# Turning a rounded numerical certificate into a proof: one N–O π bond and one lone pair of NO⁺ at 1.20 Å

NO⁺, with its nuclei 1.20 Å apart along z. We keep 4 electrons in 3 localized RHF/cc-pVDZ orbitals, and freeze the other 10. Filled in the mean field: 1 = sp(O), 2 = π(N–O). Empty: 3 = π*(N–O).

H = Σ h_pq E_pq + ½ Σ (pq|rs) (E_pq E_rs − δ_qr E_ps), where E_pq = a†_p↑ a_q↑ + a†_p↓ a_q↓. It is defined by these rounded integrals, in units of 10 millihartree, with h_pq = h_qp and (pq|rs) = (qp|rs) = (rs|pq). Any others are zero.
h11 = −353, h22 = −286, h33 = −226, h23 = 45
(11|11) = 92, (11|22) = 62, (11|33) = 51, (22|22) = 63, (22|33) = 57, (33|33) = 62
(12|12) = 8, (13|13) = 6, (23|23) = 18
(11|23) = −22, (22|23) = −8, (33|23) = 4
(12|13) = −6

Proved bounds are rounded outwards, and the gaps between them come from the printed numbers. Means, estimates and other approximate numbers below are rounded one at a time, so a list of them can miss its exact total in the last digit, and one that shows as zero may just be small.

Let E be the lowest energy of 4 electrons with total spin 0. A numerical solver can find a sum of squares that nearly equals H − L, but its output is inexact, so it proves nothing as it stands. The aim is to repair it while giving up as little of L as possible. We keep very few digits here, so that the cost of each step shows.

## A trial state

H is small enough to diagonalize numerically, so we use the ground state and its energy to choose a short trial state, allowing up to nine configurations and 30 determinants in all. For an upper bound, mix these configurations, where |2↑↓⟩ means a†_1↑ a†_1↓ a†_2↑ a†_3↓ acting on the vacuum, and so on:
φ1 = |220⟩
φ2 = |202⟩
φ3 = |2↑↓⟩ − |2↓↑⟩
φ4 = |022⟩
The determinant |220⟩ has the energy −2·353 − 2·286 + 92 + 63 + 4·62 − 2·8 = −891. By the Slater–Condon rules, the lower triangle of ⟨φi|H + 891|φj⟩ is
φ1: 0
φ2: 18, 79
φ3: −2, 22, 104
φ4: 6, 8, 12, 184
Take ψ = 100 φ1 − 23 φ2 + 7 φ3 − 3 φ4. Then ⟨ψ|H + 891|ψ⟩ = −47141 and ⟨ψ|ψ⟩ = 10636, so E ≤ −891 − 47141/10636 ≤ −895.43.

## The solver's answer

Let e_pqrs = E_pq E_rs − δ_qr E_ps, n_p = E_pp and T_pq = E_pq + E_qp, with numbers in place of subscripts, as in e1123, let N count the electrons, and let S² be the square of their total spin. P_pp = a_p↓ a_p↑ and P_pq = a_q↓ a_p↑ + a_p↓ a_q↑ remove singlet pairs. R_pq = (√2 a_q↑ a_p↑, a_q↓ a_p↑ + a_q↑ a_p↓, √2 a_q↓ a_p↓) removes a triplet pair. S_pq = ½ a_p† σ a_q, with σ the Pauli matrices, is a spin vector. Products of vectors are summed over their components. We give the solver a small penalty, refined over three runs, that favours using fewer operators. Here we let the solver use only one-electron operators and the adjoints of the P and R. The solver says that H − L ≈ Σ G_XY X†Y + Z, with L = −895.44, where
Z = (N − 4)(−215.5 + 41.3 n1 + 27.8 n2 + 38.2 n3 − 5.2 T23) + 3.3 S²
vanishes on the states in question. G should be positive semidefinite, which would make the first part a sum of squares. It has these blocks, shown by their lower triangles.

Block 1:
P11†: 14.7
P22†: 13.5, 12.4
P33†: 3.1, 2.8, 0.6
P23†: −3.3, −3, −0.7, 0.7

Block 2:
P12†: 1.7
P13†: −0.8, 0.4

Block 3:
n1: 0.1
n2: 0, 0
E23: −1.3, −0.2, 23.7
E32: −0.3, −0.1, 5.5, 1.3
n3: −0.2, 0, 2.9, 0.7, 0.3

Block 4:
E12: 12.9
E13: 2.6, 21.3
E21: −1.4, −0.5, 0.2
E31: 0, 0.5, 0, 0

Block 5:
S11: 0.3
S22: −0.1, 0
S23: 2.1, −0.7, 15
S32: −0.4, 0.1, −2.8, 0.5
S33: −1.5, 0.5, −10.4, 2, 7.2

Block 6:
S12: 14.2
S13: 28, 55.2
S21: 1.8, 3.6, 0.2
S31: −0.6, −1.2, −0.1, 0

## What is wrong with it

First, the identity isn't exact. To find the error ε = H − L − Z − Σ G X†Y, put everything in normal order, using
P_pr†P_qs = e_pqrs + e_psrq, halved for each P with two equal indices
E_qp†E_rs = e_pqrs + δ_qr E_ps
S_qp†S_rs = ¾ δ_qr E_ps − ¼ e_pqrs − ½ e_psrq
The adjoints of P and R give the same two-electron terms, along with one-electron terms and constants from their commutators. An operator and its adjoint have the same mean in a real state, so we count them together. For example, here are a few coefficients in H, less those in Z and in each block that has them:
e1111: 46 − 38.825 − 7.35 − 0.1 + 0.225 = −0.05
e1123: −44 + 10.4 + 1.6 + 3.2 + 0.85 + 27.9 = −0.05
e1313: 6 − 3.1 − 1 − 1.8 = 0.1
e1331: 6 + 3.3 − 0.4 − 21.3 − 1.5 + 13.8 = −0.1
e2223: −16 + 10.4 + 6 + 0.6 − 0.9 = 0.1
Altogether,
ε = 0.14 + 0.05 E11 − 0.35 E23 − 0.025 E33 − 0.05 e1111 − 0.05 e1123 + 0.1 e1213 + 0.05 e1231 + 0.1 e1313 − 0.1 e1331 − 0.025 e2222 + 0.1 e2223 − 0.05 e2233 − 0.025 e2332 + 0.075 e3333

Second, an optimal G has eigenvalues at zero, and rounding pushes some of them below it. The blocks' lowest eigenvalues, rounded down and checked exactly, are −0.062, 0.019, −0.093, −0.013, −0.093 and −0.056.

## The crudest repair

The mean of each E is at most 2 in size, and that of each e at most 4. Adding up the sizes of the coefficients gives ε ≥ 0.14 − 2·0.425 − 4·0.725 = −3.61. A block whose lowest eigenvalue is −η is at least −η Σ X†X, and each X†X is at most its largest eigenvalue:
block 1: Σ X†X ≤ 1 + 1 + 1 + 2 = 5
block 3: Σ X†X ≤ 4 + 4 + 2 + 2 + 4 = 16
block 4: Σ X†X ≤ 2 + 2 + 2 + 2 = 8
block 5: Σ X†X ≤ 0.75 + 0.75 + 1.5 + 1.5 + 0.75 = 5.25
block 6: Σ X†X ≤ 1.5 + 1.5 + 1.5 + 1.5 = 6
So E ≥ −895.44 − 3.61 − 5·0.062 − 16·0.093 − 8·0.013 − 5.25·0.093 − 6·0.056 = −901.77625.

## Using the number of pairs

That allows every term of ε to be as bad as the limits of 2 and 4 permit, all at once, although its mean in ψ is only about 0.07. A better way is to treat ε like a Hamiltonian. For a fixed number of particles it is a constant plus a sum over pairs, with its one-particle part shared among each particle's partners. So it is at least that constant, plus the number of singlet pairs times the lowest singlet eigenvalue of that two-particle matrix, and the same for triplets. Here the electrons form 3 singlet and 3 triplet pairs, and the 2 holes 1 and 0. With the eigenvalues rounded down,
by electrons, ε ≥ 0.14 − 3·0.197 − 3·0.056 = −0.619
by holes, ε ≥ 0.24 − 0.504 = −0.264

The same method applies to the sum of the terms −η Σ X†X, whose mean in ψ is about −1.24. By electrons, it is at least −0.31 − 3·0.342 − 3·0.102 = −1.642. By holes, it is at least −1.116 − 0.188 = −1.304. So E ≥ −895.44 − 0.264 − 1.304 = −897.008.

## Letting the pair blocks absorb the errors

An error only matters in the directions where G is nearly zero. Elsewhere G can absorb it for nothing. The blocks of P and R are themselves a two-particle matrix for electrons, and those of their adjoints are one for holes. So add ε, and the terms −η Σ X†X of all the other blocks, to one of these before taking its lowest eigenvalues.
With blocks 1 and 2, by holes, the sum is at least −0.876 − 0.519 = −1.395.
So E ≥ −895.44 − 1.395 = −896.835.

## Raising only the cheap diagonal entries

Adding η to every diagonal entry of a block costs η times the mean of Σ X†X. It may be cheaper to raise only the entries that its negative directions need, and among those to prefer an X†X with a small mean in ψ.
In block 3 the means are about 4.00, 3.77, 0.12, 1.90 and 0.21. Adding 0.05 for n2, 0.07 for E32 and 0.22 for n3 makes it positive.
In block 4 the means are about 0.00, 0.00, 0.11 and 1.89. Adding 0.02 for E31 makes it positive.
In block 5 the means are about 0.00, 0.01, 0.07, 1.41 and 0.01. Adding 0.02 for S11, 0.15 for S22, 0.05 for S32 and 0.26 for S33 makes it positive.
In block 6 the means are about 0.00, 0.00, 0.08 and 1.42. Adding 0.02 for S12, 0.11 for S21 and 0.04 for S31 makes it positive.
With these in place of the terms in η, the sum by holes is at least −0.84 − 0.292 = −1.132. So E ≥ −895.44 − 1.132 = −896.572.

## Writing out the squares instead

Another way to make a block positive is to write it as explicit squares. Complete the square on its largest diagonal entry, round the coefficients, and repeat until only rounding errors are left. Squares are positive however they are rounded, and what is left of the block joins ε.
block 3: 23.7|E23 − 0.05 n1 − 0.01 n2 + 0.23 E32 + 0.12 n3|²
block 4: 21.3|E13 + 0.12 E12 − 0.02 E21 + 0.02 E31|² + 12.6|E12 − 0.11 E21|²
block 5: 15|S23 + 0.14 S11 − 0.05 S22 − 0.19 S32 − 0.69 S33|²
block 6: 55.2|S13 + 0.51 S12 + 0.07 S21 − 0.02 S31|²
With no terms in η, the sum by holes is then at least −0.10128 − 0.62 = −0.72128. So E ≥ −895.44 − 0.72128 = −896.16128.

## What each repair costs

| repair | loss from L, in millihartree |
| --- | --- |
| adding up the sizes | 63.4 |
| counting pairs | 15.7 |
| absorbing the errors | 14.0 |
| raising only the cheap entries | 11.3 |
| writing out the squares | 7.21 |

## Result

So, rounding outwards, −896.17 ≤ E ≤ −895.43 is proved for this Hamiltonian. The window is 0.74 wide (about 7.4 millihartree). Diagonalizing in floating point gives E ≈ −895.44, which isn't part of the proof.

# The same method for one empty orbital and two lone pairs of NO⁺ at 1.90 Å

NO⁺, with its nuclei 1.90 Å apart along z. We keep 4 electrons in 3 localized RHF/cc-pVDZ orbitals, and freeze the other 10. Filled in the mean field: 1 = s(O), 2 = p(O). Empty: 3 = p(N).

H = Σ h_pq E_pq + ½ Σ (pq|rs) (E_pq E_rs − δ_qr E_ps), where E_pq = a†_p↑ a_q↑ + a†_p↓ a_q↓. It is defined by these rounded integrals, in units of 10 millihartree, with h_pq = h_qp and (pq|rs) = (qp|rs) = (rs|pq). Any others are zero.
h11 = −370, h22 = −295, h33 = −161, h23 = 33
(11|11) = 81, (11|22) = 75, (11|33) = 30, (22|22) = 75, (22|33) = 32, (33|33) = 69
(12|12) = 15, (13|13) = 1, (23|23) = 5
(11|23) = −12, (22|23) = −12, (33|23) = 9
(12|13) = −4

Let E be the lowest energy of 4 electrons with total spin 0.

## A trial state

H is small enough to diagonalize numerically, so we use the ground state and its energy to choose a short trial state, allowing up to nine configurations and 30 determinants in all. For an upper bound, mix these configurations, where |220⟩ means a†_1↑ a†_1↓ a†_2↑ a†_2↓ acting on the vacuum, and so on:
φ1 = |220⟩
φ2 = |202⟩
The determinant |220⟩ has the energy −2·370 − 2·295 + 81 + 75 + 4·75 − 2·15 = −904. By the Slater–Condon rules, the lower triangle of ⟨φi|H + 904|φj⟩ is
φ1: 0
φ2: 5, 110
Take ψ = 20 φ1 − φ2. Then ⟨ψ|H + 904|ψ⟩ = −90 and ⟨ψ|ψ⟩ = 401, so E ≤ −904 − 90/401 ≤ −904.22.

## The solver's answer

Here we let the solver use only one-electron operators and the adjoints of the P and R. The solver says that H − L ≈ Σ G_XY X†Y + Z, with L = −904.23, where
Z = (N − 4)(−142.2 + 25.1 n1 + 10 n2 + 25.7 n3 − 5 T23) − 6.8 S²
vanishes on the states in question. G should be positive semidefinite, which would make the first part a sum of squares. It has these blocks, shown by their lower triangles.

Block 1:
P11†: 9.5
P22†: 18.3, 35.4
P33†: 0.9, 1.7, 0.1
P23†: −4, −7.8, −0.4, 1.7

Block 2:
R12†: 47.8
R13†: −0.4, 0

Block 3:
n1: 5.6
n2: −5.6, 5.6
E23: −5.5, 5.5, 5.3
E32: −0.2, 0.2, 0.2, 0
n3: −5.8, 5.8, 5.7, 0.3, 6.1

Block 4:
E12: 56.3
E13: −3.4, 0.2
E21: −1.6, 0.1, 0

Block 5:
S11: 0.1
S22: 0.3, 1.1
S23: 1.6, 6.9, 42.7
S32: −0.1, −0.3, −1.9, 0.1
S33: −0.4, −1.9, −11.7, 0.5, 3.2

Block 6:
S12: 0
S13: 1.1, 25.6
S21: 0, 0.1, 0
S31: 0, −0.1, 0, 0

## What is wrong with it

First, the identity isn't exact. To find the error ε = H − L − Z − Σ G X†Y, put everything in normal order, using
P_pr†P_qs = e_pqrs + e_psrq, halved for each P with two equal indices
R_pr†R_qs = e_pqrs − e_psrq
For example, here are a few coefficients in H, less those in Z and in each block that has them:
e1111: 40.5 − 30.2 − 4.75 − 5.6 + 0.075 = 0.025
e1122: 75 − 38.5 − 47.8 + 11.2 + 0.15 = 0.05
e1123: −24 + 10 + 0.8 + 11.4 + 0.75 + 1.1 = 0.05
e1231: −8 − 0.8 + 6.8 + 1.5 + 0.55 = 0.05
e2222: 37.5 − 15.1 − 17.7 − 5.6 + 0.825 = −0.075
Altogether,
ε = 0.23 − 0.175 E11 − 0.35 E23 − 0.025 E33 + 0.025 e1111 + 0.05 e1122 + 0.05 e1123 − 0.1 e1212 − 0.05 e1213 + 0.05 e1231 − 0.05 e1313 − 0.075 e2222 + 0.1 e2223 + 0.05 e2233 + 0.05 e2323 − 0.05 e3333

Second, an optimal G has eigenvalues at zero, and rounding pushes some of them below it. The blocks' lowest eigenvalues, rounded down and checked exactly, are −0.044, −0.004, −0.08, −0.046, −0.056 and −0.048.

## The crudest repair

Adding up the sizes of the coefficients gives ε ≥ 0.23 − 2·0.55 − 4·0.7 = −3.67. A block whose lowest eigenvalue is −η is at least −η Σ X†X, and each X†X is at most its largest eigenvalue:
block 1: Σ X†X ≤ 1 + 1 + 1 + 2 = 5
block 2: Σ X†X ≤ 6 + 6 = 12
block 3: Σ X†X ≤ 4 + 4 + 2 + 2 + 4 = 16
block 4: Σ X†X ≤ 2 + 2 + 2 = 6
block 5: Σ X†X ≤ 0.75 + 0.75 + 1.5 + 1.5 + 0.75 = 5.25
block 6: Σ X†X ≤ 1.5 + 1.5 + 1.5 + 1.5 = 6
So E ≥ −904.23 − 3.67 − 5·0.044 − 12·0.004 − 16·0.08 − 6·0.046 − 5.25·0.056 − 6·0.048 = −910.306.

## Using the number of pairs

That allows every term of ε to be as bad as the limits of 2 and 4 permit, all at once, although its mean in ψ is only about −0.03. A better way is to treat ε like a Hamiltonian. Here the electrons form 3 singlet and 3 triplet pairs, and the 2 holes 1 and 0. With the eigenvalues rounded down,
by electrons, ε ≥ 0.23 − 3·0.221 − 3·0.103 = −0.742
by holes, ε ≥ 0.03 − 0.379 = −0.349

The same method applies to the sum of the terms −η Σ X†X, whose mean in ψ is about −1.00. By electrons, it is at least −0.268 − 3·0.315 − 3·0.071 = −1.426. By holes, it is at least −0.96 − 0.132 = −1.092. So E ≥ −904.23 − 0.349 − 1.092 = −905.671.

## Letting the pair blocks absorb the errors

The blocks of P and R are themselves a two-particle matrix for electrons, and those of their adjoints are one for holes. So add ε, and the terms −η Σ X†X of all the other blocks, to one of these before taking its lowest eigenvalues.
With blocks 1 and 2, by holes, the sum is at least −0.93 − 0.112 = −1.042.
So E ≥ −904.23 − 1.042 = −905.272.

## Raising only the cheap diagonal entries

In block 3 the means are about 4.00, 3.99, 0.00, 2.00 and 0.01. Adding 0.12 for E23, 0.04 for E32 and 0.25 for n3 makes it positive.
In block 4 the means are about 0.00, 0.00 and 0.00. Adding 0.01 for E13 and 0.05 for E21 makes it positive.
In block 5 the means are about 0.00, 0.00, 0.00, 1.50 and 0.00. Adding 0.07 for S11, 0.08 for S22 and 0.04 for S33 makes it positive.
In block 6 the means are about 0.00, 0.00, 0.00 and 1.50. Adding 0.07 for S12, 0.01 for S21 and 0.01 for S31 makes it positive.
With these in place of the terms in η, the sum by holes is at least −0.97 − 0.342 = −1.312. So E ≥ −904.23 − 1.312 = −905.542.

## Writing out the squares instead

block 3: 6.1|n3 − 0.95 n1 + 0.95 n2 + 0.93 E23 + 0.05 E32|²
block 4: 56.3|E12 − 0.06 E13 − 0.03 E21|²
block 5: 42.7|S23 + 0.04 S11 + 0.16 S22 − 0.04 S32 − 0.27 S33|²
block 6: 25.6|S13 + 0.04 S12|²
With no terms in η, the sum by holes is then at least 0.03 − 0.11 = −0.08. So E ≥ −904.23 − 0.08 = −904.31.

## What each repair costs

| repair | loss from L, in millihartree |
| --- | --- |
| adding up the sizes | 60.8 |
| counting pairs | 14.4 |
| absorbing the errors | 10.4 |
| raising only the cheap entries | 13.1 |
| writing out the squares | 0.800 |

## Result

So −904.31 ≤ E ≤ −904.22 is proved for this Hamiltonian. The window is 0.09 wide (about 0.90 millihartree). Diagonalizing in floating point gives E ≈ −904.23, which isn't part of the proof.

# The same method for one empty orbital and two lone pairs of NO⁺ at 2.25 Å

NO⁺, with its nuclei 2.25 Å apart along z. We keep 4 electrons in 3 localized RHF/cc-pVDZ orbitals, and freeze the other 10. Filled in the mean field: 1 = s(O), 2 = p(O). Empty: 3 = p(N).

H = Σ h_pq E_pq + ½ Σ (pq|rs) (E_pq E_rs − δ_qr E_ps), where E_pq = a†_p↑ a_q↑ + a†_p↓ a_q↓. It is defined by these rounded integrals, in units of 10 millihartree, with h_pq = h_qp and (pq|rs) = (qp|rs) = (rs|pq). Any others are zero.
h11 = −367, h22 = −296, h33 = −139, h23 = 20
(11|11) = 80, (11|22) = 77, (11|33) = 24, (22|22) = 78, (22|33) = 24, (33|33) = 72
(12|12) = 16, (23|23) = 2
(11|23) = −7, (22|23) = −8, (33|23) = 6
(12|13) = −2

Let E be the lowest energy of 4 electrons with total spin 0.

## A trial state

H is small enough to diagonalize numerically, so we use the ground state and its energy to choose a short trial state, allowing up to nine configurations and 30 determinants in all. For an upper bound, mix these configurations, where |220⟩ means a†_1↑ a†_1↓ a†_2↑ a†_2↓ acting on the vacuum, and so on:
φ1 = |220⟩
φ2 = |202⟩
The determinant |220⟩ has the energy −2·367 − 2·296 + 80 + 78 + 4·77 − 2·16 = −892. By the Slater–Condon rules, the lower triangle of ⟨φi|H + 892|φj⟩ is
φ1: 0
φ2: 2, 128
Take ψ = 50 φ1 − φ2. Then ⟨ψ|H + 892|ψ⟩ = −72 and ⟨ψ|ψ⟩ = 2501, so E ≤ −892 − 72/2501 ≤ −892.02.

## The solver's answer

Here we let the solver use only one-electron operators and the adjoints of the P and R. The solver says that H − L ≈ Σ G_XY X†Y + Z, with L = −892.04, where
Z = (N − 4)(−134.2 + 18.2 n1 + 19.4 n2 + 8.7 n3 − 5.7 T23) − 14.6 S²
vanishes on the states in question. G should be positive semidefinite, which would make the first part a sum of squares. It has these blocks, shown by their lower triangles.

Block 1:
P11†: 4.1
P22†: 2.6, 1.6
P23†: −2, −1.3, 1

Block 2:
P12†: 9.1
P13†: 0.2, 0

Block 3:
R12†: 40.6
R13†: 3.4, 14.3

Block 4:
n1: 9
n2: −8.8, 8.7
E23: −5.6, 5.5, 4.2
E32: −0.1, 0.1, 0, 0
n3: −12.2, 12, 7.7, 0.1, 16.6

Block 5:
E12: 31.1
E13: −0.4, 0
E21: 6.7, −0.1, 1.5
E31: 0.1, 0, 0, 0

Block 6:
S11: 0.1
S22: −0.4, 1.1
S23: −3.2, 9, 73.6
S32: 0.1, −0.2, −1.3, 0
S33: 0.2, −0.6, −5.3, 0.1, 0.4

## What is wrong with it

First, the identity isn't exact.
For example, here are a few coefficients in H, less those in Z and in each block that has them:
e1111: 40 − 29.15 − 2.05 − 9 + 0.075 = −0.125
e1122: 77 − 44.9 − 9.1 − 40.6 + 17.6 − 0.2 = −0.2
e1123: −14 + 11.4 − 0.4 − 6.8 + 11.4 − 1.55 = 0.05
e1231: −4 − 0.4 + 6.8 + 0.8 − 3.1 = 0.1
e2233: 24 − 35.4 − 1 − 24 + 36.5 = 0.1
Altogether,
ε = −0.06 + 0.075 E11 + 0.225 E22 − 0.05 E23 − 0.15 E33 − 0.125 e1111 − 0.2 e1122 + 0.05 e1123 − 0.1 e1221 + 0.1 e1231 − 0.1 e1331 − 0.025 e2222 + 0.1 e2233 + 0.05 e2323 + 0.05 e3333

Second, an optimal G has eigenvalues at zero, and rounding pushes some of them below it. The blocks' lowest eigenvalues, rounded down and checked exactly, are −0.054, −0.005, 13.867, −0.025, −0.011 and −0.096.

## The crudest repair

Adding up the sizes of the coefficients gives ε ≥ −0.06 − 2·0.5 − 4·0.9 = −4.66. A block whose lowest eigenvalue is −η is at least −η Σ X†X, and each X†X is at most its largest eigenvalue:
block 1: Σ X†X ≤ 1 + 1 + 2 = 4
block 2: Σ X†X ≤ 2 + 2 = 4
block 4: Σ X†X ≤ 4 + 4 + 2 + 2 + 4 = 16
block 5: Σ X†X ≤ 2 + 2 + 2 + 2 = 8
block 6: Σ X†X ≤ 0.75 + 0.75 + 1.5 + 1.5 + 0.75 = 5.25
So E ≥ −892.04 − 4.66 − 4·0.054 − 4·0.005 − 16·0.025 − 8·0.011 − 5.25·0.096 = −897.928.

## Using the number of pairs

That allows every term of ε to be as bad as the limits of 2 and 4 permit, all at once, although its mean in ψ is only about −0.36. A better way is to treat ε like a Hamiltonian. Here the electrons form 3 singlet and 3 triplet pairs, and the 2 holes 1 and 0. With the eigenvalues rounded down,
by electrons, ε ≥ −0.06 − 3·0.239 − 3·0.013 = −0.816
by holes, ε ≥ 0.04 − 0.416 = −0.376

The same method applies to the sum of the terms −η Σ X†X, whose mean in ψ is about −0.42. By electrons, it is at least −0.236 − 3·0.099 − 3·0.045 = −0.668. By holes, it is at least −0.3 − 0.224 = −0.524. So E ≥ −892.04 − 0.376 − 0.524 = −892.94.

## Letting the pair blocks absorb the errors

The blocks of P and R are themselves a two-particle matrix for electrons, and those of their adjoints are one for holes. So add ε, and the terms −η Σ X†X of all the other blocks, to one of these before taking its lowest eigenvalues.
With blocks 1, 2 and 3, by holes, the sum is at least −0.26 − 0.536 = −0.796.
So E ≥ −892.04 − 0.796 = −892.836.

## Raising only the cheap diagonal entries

In block 4 the means are about 4.00, 4.00, 0.00, 2.00 and 0.00. Adding 0.02 for E32 and 0.12 for n3 makes it positive.
In block 5 the means are about 0.00, 0.00, 0.00 and 2.00. Adding 0.02 for E13, 0.04 for E21 and 0.01 for E31 makes it positive.
In block 6 the means are about 0.00, 0.00, 0.00, 1.50 and 0.00. Adding 0.21 for S11, 0.18 for S22, 0.06 for S32 and 0.09 for S33 makes it positive.
With these in place of the terms in η, the sum by holes is at least −0.44 − 0.276 = −0.716. So E ≥ −892.04 − 0.716 = −892.756.

## Writing out the squares instead

block 4: 16.6|n3 − 0.73 n1 + 0.72 n2 + 0.46 E23 + 0.01 E32|² + 0.69|E23 − 0.04 n1 − 0.11 E32|² + 0.15|n1 − 0.49 n2 + 0.12 E32|²
block 5: 31.1|E12 − 0.01 E13 + 0.22 E21|²
block 6: 73.6|S23 − 0.04 S11 + 0.12 S22 − 0.02 S32 − 0.07 S33|²
With no terms in η, the sum by holes is then at least 0.000884 − 0.901 = −0.900116. So E ≥ −892.04 − 0.900116 = −892.940116.

## What each repair costs

| repair | loss from L, in millihartree |
| --- | --- |
| adding up the sizes | 58.9 |
| counting pairs | 9.00 |
| absorbing the errors | 7.96 |
| raising only the cheap entries | 7.16 |
| writing out the squares | 9.00 |

## Result

So, rounding outwards, −892.76 ≤ E ≤ −892.02 is proved for this Hamiltonian. The window is 0.74 wide (about 7.4 millihartree). Diagonalizing in floating point gives E ≈ −892.04, which isn't part of the proof.